Bounds on the lowest ²Bu and ⁴Ag levels of He₂H₂³⁺ (R × 5R/4 rectangle, R = 1.5 bohr)

Three electrons move in the continuum around fixed nuclei: He(1), H(1), He(2) and H(2) go round a rectangle, whose side He(1)–H(1) is R and whose side H(1)–He(2) is 5R/4, where R = 1.5. In atomic units Ĥ = h₁ + h₂ + h₃ + 1/r₁₂ + 1/r₁₃ + 1/r₂₃, with h = −∇²/2 − 2/r_He(1) − 1/r_H(1) − 2/r_He(2) − 1/r_H(2). Energies omit the nuclear repulsion, 2·2/1.5 + 2·2/1.875 + 1/2.401 + 4/2.401 ≈ 6.882. The point group is C2h, with He(1) at (1.20, 0, 0), H(1) at (0.26, 1.17, 0), He(2) at (−1.20, 0, 0) and H(2) at (−0.26, −1.17, 0). In each of the sectors ²Bu (transforming like x) and ⁴Ag (totally symmetric), the levels are E₀ ≤ E₁ ≤ …, with each multiplet counted once. Enclose E₀.

Bounds are rounded outwards (lower ones and ρ down, upper ones up). Percentage gaps come from the printed numbers.

The simplest bound unites the centres. With the hydrogen-like g_A = −∇²/2 − 6/r_A, h = (1/3)g_He(1) + (1/6)g_H(1) + (1/3)g_He(2) + (1/6)g_H(2), so dropping the repulsion and filling each g's shells gives at least −40.5 for doublets (1s² 2s) and −27 for quartets (1s 2s 2p). The states of h below −0.92 are counted by the eigenvalues above 1 of its Birman–Schwinger kernel. Expanding that in 2024 Sturmians, with a bound on the rest, shows that eigenvalue number 28 is at most 0.974, so there are only 27: 9×ag + 9×bu + 5×au + 4×bg. Gaussian orbitals |i⟩ approximate those, and 3×bu + 3×ag + 2×bg more allow for correlation. Bounds on their residuals prove h ≥ Σ eᵢ|i⟩⟨i| − 0.92(1 − P), where P projects on all 35. These are the main ones used below, with their radius about the centre of charge, their mean inverse distance from each kind of centre (which shows where they sit) and their e:

orbital | √⟨r²⟩ | ⟨1/r_He(1)⟩ | ⟨1/r_H(1)⟩ | e
1ag | 1.26 | 1.11 | 0.71 | −4.280
1bu | 1.41 | 1.28 | 0.61 | −3.924
2bu | 1.57 | 0.61 | 0.93 | −2.859
2ag | 1.58 | 0.87 | 0.80 | −2.614
1au | 1.8 | 0.59 | 0.56 | −2.369
1bg | 2.2 | 0.55 | 0.46 | −1.779
3bu | 2.9 | 0.51 | 0.39 | −1.674
4bu | 3.1 | 0.38 | 0.46 | −1.449
5bu | 2.7 | 0.49 | 0.46 | −1.295

Without repulsion a configuration has its bare energy, the sum of its e. Bazley's projection restores part of the repulsion: by Cauchy–Schwarz, 1/r₁₂ is at least the operator that is (Q r₁₂ Q)⁻¹ on a set Q of orbital pairs and 0 elsewhere. One use of it is to split Ĥ into pairs, as half the sum of hᵢ + hⱼ + 2/rᵢⱼ. Each term is then above −7.285 (³Bu) as a triplet and −7.368 (¹Ag) as a singlet. That gives (3/4)(−7.285 − 7.368) ≥ −10.990 for doublets, which have on average 3/2 pairs of each kind, and (3/2)(−7.285) ≥ −10.928 for quartets, whose three pairs are all triplets. With the three projected repulsions kept together, a state with an electron outside P is only known to lie above the other two electrons' bound plus that electron's −0.92. That is a ceiling on the bounds, at −7.895 − 0.92 = −8.815 for doublets and −7.736 − 0.92 = −8.656 for quartets. With all pairs in Q, the sectors with the lowest bounds are:

sector | lowest configuration | bare | configurations | E₀ ≥
²Bu | (1ag)² 1bu | −4.280 − 4.280 − 3.924 = −12.484 | 3752 | −10.532
²Ag | 1ag (1bu)² | −4.280 − 3.924 − 3.924 = −12.128 | 3752 | −10.172
²Au | (1ag)² 1au | −4.280 − 4.280 − 2.369 = −10.929 | 3388 | −9.242
²Bg | 1ag 1bu 1au | −4.280 − 3.924 − 2.369 = −10.573 | 3388 | −9.043
⁴Ag | 1ag 1bu 2bu | −4.280 − 3.924 − 2.859 = −11.063 | 1672 | −9.538
⁴Bu | 1ag 1bu 2ag | −4.280 − 3.924 − 2.614 = −10.818 | 1672 | −9.277
⁴Bg | 1ag 1bu 1au | −4.280 − 3.924 − 2.369 = −10.573 | 1592 | −9.102
⁴Au | 1ag 1bu 1bg | −4.280 − 3.924 − 1.779 = −9.983 | 1609 | ceiling

The next bare energies in ²Bu are (1ag)² 2bu at −11.419, 1ag 1bu 2ag at −10.818 and (1bu)² 2bu at −10.707. The next bare energies in ⁴Ag are 1ag 1bu 3bu at −9.878, 1ag 1bu 4bu at −9.653 and 1ag 1bu 5bu at −9.499. With Q limited to pairs of the lowest orbitals (64 s in all), the ceiling and the first two levels' bounds are:

orbitals | ²Bu ceiling | E₀ ≥ | E₁ ≥ | ⁴Ag ceiling | E₀ ≥ | E₁ ≥
2 | −8.852 | −10.792 | −10.676 | −8.685 | −10.625 | −9.440
3 | −8.848 | −10.671 | −10.380 | −8.685 | −9.635 | −9.440
4 | −8.846 | −10.635 | −9.759 | −8.676 | −9.621 | −9.431
6 | −8.834 | −10.617 | −9.731 | −8.669 | −9.603 | −9.424
9 | −8.830 | −10.596 | −9.710 | −8.665 | −9.578 | −9.195
13 | −8.828 | −10.592 | −9.697 | −8.665 | −9.569 | −9.041
27 | −8.825 | −10.576 | −9.685 | −8.662 | −9.558 | −8.683
31 | −8.818 | −10.556 | −9.670 | −8.659 | −9.544 | −8.676
35 | −8.815 | −10.532 | −9.664 | −8.656 | −9.538 | −8.664

For a normalized ψ of K symmetrized correlated Gaussians, λ = ⟨Ĥ⟩ is an upper bound and r = (Ĥ − λ)ψ is the residual. If λ < ρ ≤ E₁, then (Ĥ − E₀)(Ĥ − ρ) ≥ 0, which gives Temple's E₀ ≥ λ − ‖r‖²/(ρ − λ). Even with half its kinetic energy, h is certified to stay above −6.9. So with T the electrons' kinetic energy and any s > 0, Ĥ + c ≥ (T + s)/2 for c = 20.7 + s/2. Dividing the product by Ĥ + c discounts the residual's short wavelengths, and gives the weighted bound E₀ ≥ λ − μ(ρ + c)/(ρ − λ) for a certified μ ≥ 2⟨r|(T + s)⁻¹|r⟩. Both norms are rounded up far enough to cover the rounding of λ.

²Bu has ρ = −9.664, s = 5 and c = 23.2:

K | λ | ‖r‖² | μ | Temple's bound | weighted bound | seconds
2 | −10.150 | 10.3 | 0.351 | −31.4 | −19.926 | 0.3
4 | −10.304 | 9.45 | 0.218 | −25.1 | −14.915 | 0.5
8 | −10.384 | 6.65 | 0.0962 | −19.63 | −12.193 | 1.1
16 | −10.426 | 4.32 | 0.0386 | −16.10 | −11.112 | 2.8
32 | −10.442 | 2.57 | 0.0157 | −13.75 | −10.716 | 8.6
64 | −10.4490 | 1.77 | 0.00510 | −12.71 | −10.5370 | 30
128 | −10.4511 | 0.894 | 0.00141 | −11.59 | −10.4754 | 110

In the last row ρ − λ = 0.7871, so the weighted bound subtracts 0.00141·13.536/0.7871 ≤ 0.0243.

⁴Ag has ρ = −8.664, s = 5 and c = 23.2:

K | λ | ‖r‖² | μ | Temple's bound | weighted bound | seconds
2 | −9.131 | 8.67 | 0.395 | −27.7 | −21.426 | 0.3
4 | −9.340 | 9.20 | 0.245 | −23.0 | −14.609 | 0.5
8 | −9.440 | 6.78 | 0.103 | −18.18 | −11.370 | 1.3
16 | −9.484 | 4.30 | 0.0398 | −14.73 | −10.190 | 3.2
32 | −9.500 | 2.86 | 0.0153 | −12.93 | −9.767 | 9.3
64 | −9.5070 | 1.71 | 0.00476 | −11.54 | −9.5891 | 33
128 | −9.5090 | 0.858 | 0.00121 | −10.53 | −9.5299 | 120

In the last row ρ − λ = 0.8450, so the weighted bound subtracts 0.00121·14.536/0.8450 ≤ 0.0209.

Here are the lower bounds together. In brackets is each one's gap to the best upper bound, relative to the ionization energy (the ion's ground energy, from a separate trial function, less this level's upper bound: −7.877 + 10.451 = 2.574 for ²Bu) and the mean electron repulsion (1.490 for ⁴Ag).

method | ²Bu | ⁴Ag
united centres | −40.5 (1167%) | −27 (1174%)
bare | −12.484 (79%) | −11.063 (104%)
pairs | −10.990 (21%) | −10.928 (95%)
Bazley, 35 orbitals | −10.532 (3.1%) | −9.538 (1.9%)
Temple | −11.59 (44%) | −10.53 (69%)
weighted | −10.4754 (0.94%) | −9.5299 (1.4%)
E₀ ∈ | [−10.4754, −10.4511] | [−9.5299, −9.5090]

⁴Ag − ²Bu is in [0.9212, 0.9664], and the first row whose bound on ⁴Ag proves that order is "Bazley, 35 orbitals". Adding at least 6.882 for the centres puts ²Bu above −3.594, at least 1.253 above separated ground-state He + He⁺ + H⁺ + H⁺ (at most −(2 − 5/16)² − 2 ≤ −4.847, by a screened 1s² trial function). Adding at least 6.882 for the centres puts ⁴Ag above −2.648, at least 1.852 above separated ground-state He⁺ + He⁺ + H + H⁺ (−2 − 2 − 1/2 = −4.5). The lowest doublet is ²Bu, as the same methods give ²Ag ≥ −10.172, ²Au ≥ −9.242 and ²Bg ≥ −9.043. The lowest quartet is ⁴Ag, as the same methods give ⁴Bu ≥ −9.277, ⁴Bg ≥ −9.102 and at least −8.656 in every other sector. The last trial functions have these means, which are not bounds (Σ runs over the electrons or their pairs, and equivalent centres are averaged):

state | kinetic energy | r₁₂ | Σ1/rᵢⱼ | Σ1/r_He(1) | Σ1/r_H(1)
²Bu | 4.940 | 2.02 | 1.891 | 3.316 | 2.008
⁴Ag | 5.100 | 2.26 | 1.490 | 2.946 | 2.157